A one-dimensional cluster A₂BC with contact forces

The real line holds two bosons A of mass 2, one particle B of mass 1 and a fixed centre C. H = Σpᵢ²/2mᵢ + Σgᵢⱼδ(xᵢ − xⱼ) over six pairs (ħ = 1), where g(AA) = 0, g(AB) = −4, g(AC) = −1 and g(BC) = 1. Is A₂BC stable, and where is the bottom E of its spectrum?

Decimal bounds, including those on the margin of stability, are rounded outwards (lower ones down, upper ones up). Percentages come from the printed bounds.

A pair of reduced mass μ has the cusp exp(−κ|x|), with κ = −μg: κ(AA) = 0 × 1 = 0, κ(AB) = 4 × 2/3 = 8/3, κ(AC) = 1 × 2 = 2 and κ(BC) = −1 × 1 = −1. So AB is bound at −½ × 8/3 × 4 = −16/3 and AC is bound at −½ × 2 × 1 = −1.

Share each particle's kinetic energy equally among its attractive pairs (two for A, two for B), which then have reduced masses μ(AB) = 4/3 and μ(AC) = 4. Dropping the BC repulsion leaves E ≥ −Σμg²/2 = −76/3 ≥ −25.3334.

Barta: E is at least the least Hψ/ψ of any positive ψ. The product ψ of the six cusps cancels every δ, and decays in each gap at the rate a = Σκ of the pairs spanning it. With vᵢ = −∂ᵢ ln ψ/mᵢ, the six orderings up to reflection have
ordering | a | v | Hψ/ψ = −Σ½mv² | probability
AABC | 14/3, 28/3, 3 | −7/3, −7/3, 19/3, 0 | −49/9 − 49/9 − 361/18 = −557/18 | 143/1484
AACB | 14/3, 28/3, 13/3 | −7/3, −7/3, 0, 13/3 | −49/9 − 49/9 − 169/18 = −365/18 | 99/1484
ABAC | 14/3, 11/3, 3 | −7/3, 1, 1/3, 0 | −49/9 − 1/2 − 1/9 = −109/18 | 13/53
ABCA | 14/3, 11/3, 14/3 | −7/3, 1, 0, 7/3 | −49/9 − 1/2 − 49/9 = −205/18 | 117/742
ACAB | 14/3, 11/3, 13/3 | −7/3, 0, −1/3, 13/3 | −49/9 − 1/9 − 169/18 = −269/18 | 9/53
BAAC | 13/3, 11/3, 3 | −13/3, 1/3, 1/3, 0 | −169/18 − 1/9 − 1/9 = −173/18 | 14/53
The least value, in AABC, proves E ≥ −557/18 ≥ −30.9445. The probabilities go as 1/Πa, and averaging gives E ≤ −28253/2226 ≤ −12.6922.

The v need not be a gradient. Squaring ∂ᵢ + mᵢvᵢ proves E ≥ −max Σ½mv² whenever the separation speeds of two neighbours, before and after their exchange, add up to at least −2g: 0 for AA, 8 for AB, 2 for AC and −2 for BC. The centre C keeps v = 0. The optimum rounds to this, with v reversed and negated in mirror images.
ordering | v | Σ½mv²
AABC | −1.36, −1.36, 4.61, 0 | 14.32525
AACB | −2.34, −2.34, 0, 2.61 | 14.35725
ABAC | −3.59, −1.17, 0.86, 0 | 14.31215
ABCA | −2.38, 1, 0, 2.86 | 14.344
ACAB | −2.25, 0, −0.34, 4.28 | 14.3373
BAAC | −5.33, 0.25, 0.25, 0 | 14.32945
In AABC, for instance, AA has 2 × 0 = 0, AB has 5.97 + 2.03 = 8 with ABAC and BC has −4.61 + 2.61 = −2 with AACB. Hence E ≥ −14.35725.

For an upper bound, let the rate in a gap depend freely on the two groups that it separates: a = 4.9 for A–ABC, 4.6 for B–A₂C, 3.9 for C–A₂B, 8.6 for A₂–BC and 4.8 for AB–AC.
ordering | probability | v | Σ½mv² | contacts Σga
AABC | 0.1177 | −2.45, −1.85, 4.7, 0 | 20.47 | −34.4 + 3.9 = −30.5
AACB | 0.0998 | −2.45, −1.85, 0, 4.6 | 20.01 | −8.6 + 4.6 = −4
ABAC | 0.2110 | −2.45, 0.1, 0.45, 0 | 6.210 | −19.6 − 19.2 − 3.9 = −42.7
ABCA | 0.1679 | −2.45, 0.1, 0, 2.45 | 12.01 | −19.6 + 4.8 − 4.9 = −19.7
ACAB | 0.1789 | −2.45, 0, 0.1, 4.6 | 16.59 | −4.9 − 4.8 − 18.4 = −28.1
BAAC | 0.2247 | −4.6, −0.1, 0.45, 0 | 10.79 | −18.4 − 3.9 = −22.3
The unrounded entries give E ≤ −13.2163, and sums of 3, 8 and 24 such functions, with identical particles told apart and then symmetrized, give −13.3112, −13.4676 and −13.5128 (1.4 s).

Against E ≤ −13.5128, relative gaps are 87% for shared kinetic energy, 129% for Barta and 6.1% for the unrounded v, whose bound is −14.3320 (50 ms). Dropping the BC repulsion lowers that to −15.990. Uncertified, the optimum's multipliers (and the trial state) give probability 0.190 (0.202) to ACAB, 0.197 (0.198) to BAAC and 0.146 (0.193) to ABAC, the trial state's three likeliest orderings, while ⟨δ⟩ is 1.90 (2.09) for AA, 3.08 (2.93) for AB, 2.51 (2.60) for AC and 1.02 (1.67) for BC.

The same bound on the fragments gives thresholds of at least −12.2230 for C + A₂B, −19/3 for AB + AC, at least −5.9343 for A + ABC, −2 for B + A₂C and 0 for A₂ + BC. So A₂BC is stable, by at least 1.2898, or about 9.5% of |E|.